Positive kernels for the spin-1 chain with Heisenberg couplings 1/r⁴ and short-range Heisenberg bonds

Each site n ∈ ℤ has a spin Sₙ of length 1 (ħ = 1), and

H = Σₙ Σᵣ J(r) Sₙ·Sₙ₊ᵣ + Σₙ [−0.25 Sₙ·Sₙ₊₁],

with J(r) = 1/r⁴ for every r ≥ 1. Bound the ground-state energy per site, e, with no cut-off on the range.

Bounds are rounded outwards (lower ones down, upper ones up), and each term of a lower bound, such as the self-energy, is rounded down. Gaps and percentages come from the printed numbers.

For a block of ℓ adjacent spins with total spin T, let Q(ℓ) = T² ≥ 0. Summed over positions, it holds each pair at distance r < ℓ with weight 2(ℓ − r), and each Sₙ² with weight ℓ. Since J = 1, 1/16, 1/81, 1/256, 1/625, 1/1296, … is convex, the numbers a(ℓ) = [J(ℓ − 1) − 2J(ℓ) + J(ℓ + 1)]/2 are positive: a(4) ≈ 0.00307, a(5) ≈ 0.000739, a(6) ≈ 0.000237, a(7) ≈ 0.0000914, …. Per site, the sum of a(ℓ)Q(ℓ) over ℓ ≥ 4 is ½G(0) Sₙ² + Σᵣ G(r) Sₙ·Sₙ₊ᵣ, where G equals J for r ≥ 3 and continues inwards along a straight line, G(2) = 431/20736, G(1) = 101/3456 and G(0) = 781/20736. G is called a positive kernel because this operator is nonnegative.

Taking that operator out of H leaves J − G = 3355/3456 at r = 1 and 865/20736 at r = 2, the short-range terms, and the self-energy −(781/41472) Sₙ² = −781/20736. Apart from that constant, this is the sum of the translates of

K = (2491/6912) (S₁·S₂ + S₂·S₃) + (865/20736) S₁·S₃,

and so at least K's lowest level per site. The sectors of K begin at −15811/20736 ≈ −0.762 for total spin 0 (1 multiplet), −10777/10368 ≈ −1.03945 for 1 (3), −413/1296 ≈ −0.319 for 2 (2) and 15811/20736 ≈ 0.762 for 3 (1). So e ≥ −1.0395 − 0.0377 = −1.0772.

A matrix-product state of bond dimension 24, with blocks of over 49 spins bounded piecewise by Cauchy–Schwarz, gives e ≤ −1.0107. It has ⟨Q(4)⟩ = 1.43, ⟨Q(5)⟩ = 1.75, ⟨Q(6)⟩ = 1.53, ⟨Q(7)⟩ = 1.70 and ⟨Q(12)⟩ = 1.61. Its Σ a(ℓ)⟨Q(ℓ)⟩ over 4 ≤ ℓ ≤ 49 is 0.00635, which is 10% of the gap from −1.0107 down to −1.0772.

Using only blocks with ℓ ≥ 6 gives G(0), …, G(4) ≈ 0.00574, 0.00491, 0.00409, 0.00326, 0.00243, so J − G ≈ 0.9951, 0.0584, 0.0091, 0.0015. Sharing each remaining term unevenly among its copies on five spins gives

K = 0.1 S₁·S₂ + 0.27255 S₂·S₃ + 0.27255 S₃·S₄ + 0.1 S₄·S₅ + 0.0584 S₂·S₄ + 0.00455 S₁·S₄ + 0.00455 S₂·S₅ + 0.0015 S₁·S₅.

The lowest sectors of K begin at −0.976 for total spin 0, −1.0272 for 1, −0.861 for 2 and −0.626 for 3. So e ≥ −1.0272 − 0.0058 (self-energy) − 0.0002 (rounding of the couplings) = −1.0332.

Below, couplings that fit in a cluster are bounded by minimizing over density matrices with equal left and right marginals. The longer ones are each set to their least value, −2 J(r), or absorbed in a kernel that equals J at those distances. It is the straight line, or an optimized one that may hold any squares of weighted sums of 25 adjacent spins. A gap is the distance to −1.0107 as a fraction of |e| ≈ 1.0107.

spins | ΣJ beyond the cluster | bond by bond | gap | straight line | gap | optimized | gap | its time
3 | 0.020 | −1.103 | 9.1% | −1.0772 | 6.6% | −1.076 | 6.5% | 0.08 s
4 | 0.0075 | −1.096 | 8.4% | −1.0772 | 6.6% | −1.076 | 6.5% | 0.1 s
5 | 0.0036 | −1.038 | 2.7% | −1.033 | 2.2% | −1.032 | 2.1% | 0.1 s
6 | 0.0020 | −1.038 | 2.7% | −1.033 | 2.2% | −1.032 | 2.1% | 0.3 s
7 | 0.0012 | −1.022 | 1.1% | −1.0198 | 0.90% | −1.0197 | 0.89% | 3 s

Altogether −1.0197 ≤ e ≤ −1.0107. The lower bound comes from the table's optimized entry for seven spins, by a separate certificate that is not printed. On seven spins the optimized kernel leaves a gap of 0.0090, 1.3 times smaller than the 0.0113 from bounding far bonds one by one. The kernels there, and the uncertified means of Sₙ·Sₙ₊ᵣ, are:

r | J | straight-line G | optimized G | mean with the optimized G | in the trial state
0 | – | 0.00162 | 0.00175 | – | –
1 | 1.0 | 0.00145 | 0.00167 | −1.416 | −1.400
2 | 0.063 | 0.00128 | 0.00150 | 0.787 | 0.720
3 | 0.012 | 0.00111 | 0.00130 | −0.667 | −0.521
4 | 0.0039 | 0.00093 | 0.00108 | 0.593 | 0.361
5 | 0.0016 | 0.00076 | 0.00085 | −0.667 | −0.272
6 | 0.00077 | 0.00059 | 0.00063 | 0.787 | 0.202